A Delsarte–Yudin test of the axes through an eigenspace embedding of the dual polar graph of Sp(6, 2) as a ground state of 1/(r² + 2) on ℝP¹⁴

N = 135 undirected axes in ℝ¹⁵ act as classical particles. Two at an angle θ have the distance r = sin θ. The energy E sums 1/(r² + 2) over all 9045 pairs, and E₀ is its minimum. The candidate is the axes through the vertices of the dual polar graph of Sp(6, 2), which is distance-regular with intersection array {14, 12, 8; 1, 3, 7}, projected on the eigenspace −7 of its adjacency matrix and normalized.

Bounds are rounded outwards (lower ones down, upper ones up). Unlike other decimals, differences from a bound (also as percentages) use its printed value.

A vertex has 14, 56, 64 others at graph distances 1, 2, 3. The eigenvalue equation for the inner products t_i at distance i reads 14t₁ = −7, 1 + t₁ + 12t₂ = −7t₁, 3t₁ + 3t₂ + 8t₃ = −7t₂, so they are −1/2, 1/4, −1/8. Their squares sum to 9 over all vertices, which confirms the dimension 135/9 = 15. For axes these inner products are squared.

With t = cos²θ, a pair has f(t) = 1/(3 − t). The zonal polynomials of ℝP¹⁴ are P₁ = (15t − 1)/14, P₂ = (323t² − 102t + 3)/224, P₃ = (3059t³ − 1995t² + 285t − 5)/1344, P₄ = (3105t⁴ − 3220t³ + 966t² − 84t + 1)/768, P₅ = (310155t⁵ − 450225t⁴ + 217350t³ − 40250t² + 2415t − 21)/39424, … Decimals are calculated from unrounded values, and then rounded.
t | partners n | f | P₁ | P₂ | P₃ | P₄ | P₅
1/64 | 64 | 64/191 | −7/128 | 869/131072 | −0.00076061 | −0.00011557 | 0.00019557
1/16 | 56 | 16/47 | −1/224 | −541/57344 | 7873/1835008 | −0.0015824 | 0.00048703
1/4 | 14 | 4/11 | 11/56 | −37/3584 | −227/28672 | 187/65536 | 7591/40370176
So E/N = ½ Σ n f = 2251420/98747. The candidate's structure factors S_k = 1 + Σ n P_k are S₁ = 0, S₂ = 1539/2048, S₃ = 283311/262144, S₄ = 0.94393, S₅ = 1.0424, so it's a 1-design. Any configuration's S_k are sums of squares, and for h = Σ c_k P_k,
2E/N = 135c₀ − h(1) + Σ n (f − h) + Σ_(k≥1) c_k S_k.
A bound needs h ≤ f and c₁, c₂, … ≥ 0.

Interpolating f at its own 1/64, 1/64, 1/16, 1/16, 1/4, 1/4 gives Newton coefficients 64/191, 4096/36481, 65536/1714607, 0.0130118, 0.004731565, 0.001720569, and h = 0.3412196 + 0.1161255 P₁ + 0.03253565 P₂ + 0.007873262 P₃ + 0.001615195 P₄ + 0.0002187026 P₅. It proves E₀/N ≥ 22.7825, and misses the candidate by (c₂S₂ + c₃S₃ + c₄S₄ + c₅S₅)/2 ≈ 0.0174.

In an ideal 2-design, the 134 partners would have Σt = 8, Σt² = 10/17. Radau quadrature puts them at 0 and the root of 68t − 5, with weights 25.2, 108.8. The divided differences of f at 0, 5/68, 5/68 are
order 0: 1/3, 68/199, 68/199
order 1: 68/597, 4624/39601
order 2: 4624/118803
Newton's products expand as
t = 1/15 + (14/15) P₁
t(t − 5/68) = 7/1020 + (2191/9690) P₁ + (224/323) P₂
So h = 0.341194 + 0.1151099 P₁ + (60928/2257257) P₂. The slack f − h = (4624/118803)t(t − 5/68)²/(3 − t) is nonnegative on [0, 1). Hence E₀/N ≥ (135c₀ − h(1))/2 ≈ (135 × 0.341194 − 19139/39601)/2, and
22.7889 ≤ E₀/N ≤ 22.7999.

These bounds differ by 0.0110, which is 18% of the 0.0618 saved over random positions. Of the slack, 0.2% comes from t = 1/64, under 0.1% from t = 1/16, 7.1% from t = 1/4 and 92.7% from S₂. The candidate is not a ground state: numerical descent reaches a verified E/N ≤ 22.7905, which is below the candidate's E/N by 0.00938, or 85% of the gap. So 22.7889 ≤ E₀/N ≤ 22.7905.

Lower degrees give 22.786 (degree 1, contacts at 0.06).